Sums of squares for a spin-½ chain with XXZ, ZXX and YXY terms

Each site n ∈ ℤ has a spin ½, with Pauli matrices Xₙ, Yₙ, Zₙ, and

H = Σₙ [−XₙXₙ₊₁Zₙ₊₂ − ZₙXₙ₊₁Xₙ₊₂ + 0.5 YₙXₙ₊₁Yₙ₊₂].

Bound the ground-state energy per site, e, by writing H as a constant plus squares.

Bounds are rounded outwards (lower ones down, upper ones up), but values after ≈ are rounded to the nearest. Gaps come from the printed numbers.

Term by term, e ≥ −2.5. Anticommuting terms do better, with a term shared among its translates where that helps: (−(1/3)X₁X₂Z₃ − (1/3)X₂X₃Z₄ − (1/3)X₃X₄Z₅)² = 1/3 and (−0.5Z₁X₂X₃ − 0.5Z₂X₃X₄ + 0.5Y₃X₄Y₅)² = 0.75, so e ≥ −√(1/3) − √0.75 ≥ −1.444.

A square A†A has a nonnegative mean, and a Pauli string's lies in [−1, 1]. Write ≃ for equality once summed over translates.
A = 6 − 3Z₁X₂X₃ − 3Z₂X₃X₄ + 3Y₃X₄Y₅ − 2Z₃X₄X₅ has A†A = 67 − 12X₃Z₅ − 36Z₁X₂X₃ − 36Z₂X₃X₄ + 36Y₃X₄Y₅ − 24Z₃X₄X₅ ≃ 67 − 12X₁Z₃ + 36Y₁X₂Y₃ − 96Z₁X₂X₃.
B = 6 + X₁Z₃ − 2X₁X₂Z₃ + Y₁X₂Y₃ − 3X₂X₃Z₄ − 3X₃X₄Z₅ has B†B = 60 − 4X₂ + 12X₁Z₃ − 4Z₁X₃ − 24X₁X₂Z₃ + 12Y₁X₂Y₃ + 2Z₁X₂X₃ − 36X₂X₃Z₄ − 36X₃X₄Z₅ ≃ 60 − 4X₁ + 12X₁Z₃ − 4Z₁X₃ − 96X₁X₂Z₃ + 12Y₁X₂Y₃ + 2Z₁X₂X₃.
The summand of H is then ≃ (1/96) A†A + (1/96) B†B − 127/96 + (1/24) X₁ + (1/24) Z₁X₃ − (1/48) Z₁X₂X₃, so e ≥ −127/96 − 1/24 − 1/24 − 1/48 = −137/96 ≈ −1.4271.

Matrix-product states of bond dimension χ give e ≤ −0.994 (χ = 2), −1.168 (χ = 4), −1.186 (χ = 8) and −1.188 (χ = 16 to 32). From its unrounded means, the best has ⟨A†A⟩ = 10 and ⟨B†B⟩ = 7.5. With their weights these contribute 0.104 + 0.078 = 0.182 to its excess of about 0.239 over −137/96, and the leftover strings the rest. The best product state found has −0.770, which puts the correlation energy at about 0.418. Gaps to −1.188 below are fractions of that.

A semidefinite program finds the best squares built from all strings, of limited length, in a window of sites, with leftover terms of H bounded by their size:

most factors | most sites spanned | window | strings | e ≥ | gap | time
1 | 1 | 4 | 13 | −2.5 | 314% | 0.01 s
1 | 1 | 12 | 37 | −2.5 | 314% | 0.03 s
2 | 2 | 4 | 40 | −1.768 | 139% | 0.04 s
2 | 2 | 10 | 112 | −1.768 | 139% | 0.4 s
2 | 3 | 6 | 100 | −1.396 | 50% | 0.3 s
3 | 3 | 4 | 112 | −1.585 | 95% | 0.2 s
3 | 3 | 6 | 208 | −1.292 | 25% | 3 s
2 | 3 | 10 | 184 | −1.386 | 47% | 3 s

So −1.292 ≤ e ≤ −1.188. The lower bound comes from the row (3, 3, 6), by a separate certificate that is not printed. The row (2, 3, 6) falls from −1.396 to −1.521 when the squares may not use Xₙ anywhere, −1.443 without XₙZₙ₊₁, −1.443 without ZₙXₙ₊₁, −1.439 without YₙYₙ₊₂, −1.433 without XₙZₙ₊₂, −1.433 without ZₙXₙ₊₂, −1.418 without XₙXₙ₊₁ and −1.417 without ZₙYₙ₊₁. Other strings, which it uses no more than these, were not tested.

uncertified mean | best row's optimum | trial state
XₙXₙ₊₁Zₙ₊₂ | 0.531 | 0.484
ZₙXₙ₊₁Xₙ₊₂ | 0.531 | 0.484
YₙXₙ₊₁Yₙ₊₂ | −0.460 | −0.439
Xₙ | −0.321 | −0.468
XₙZₙ₊₂ | −0.369 | −0.443
ZₙXₙ₊₂ | −0.369 | −0.443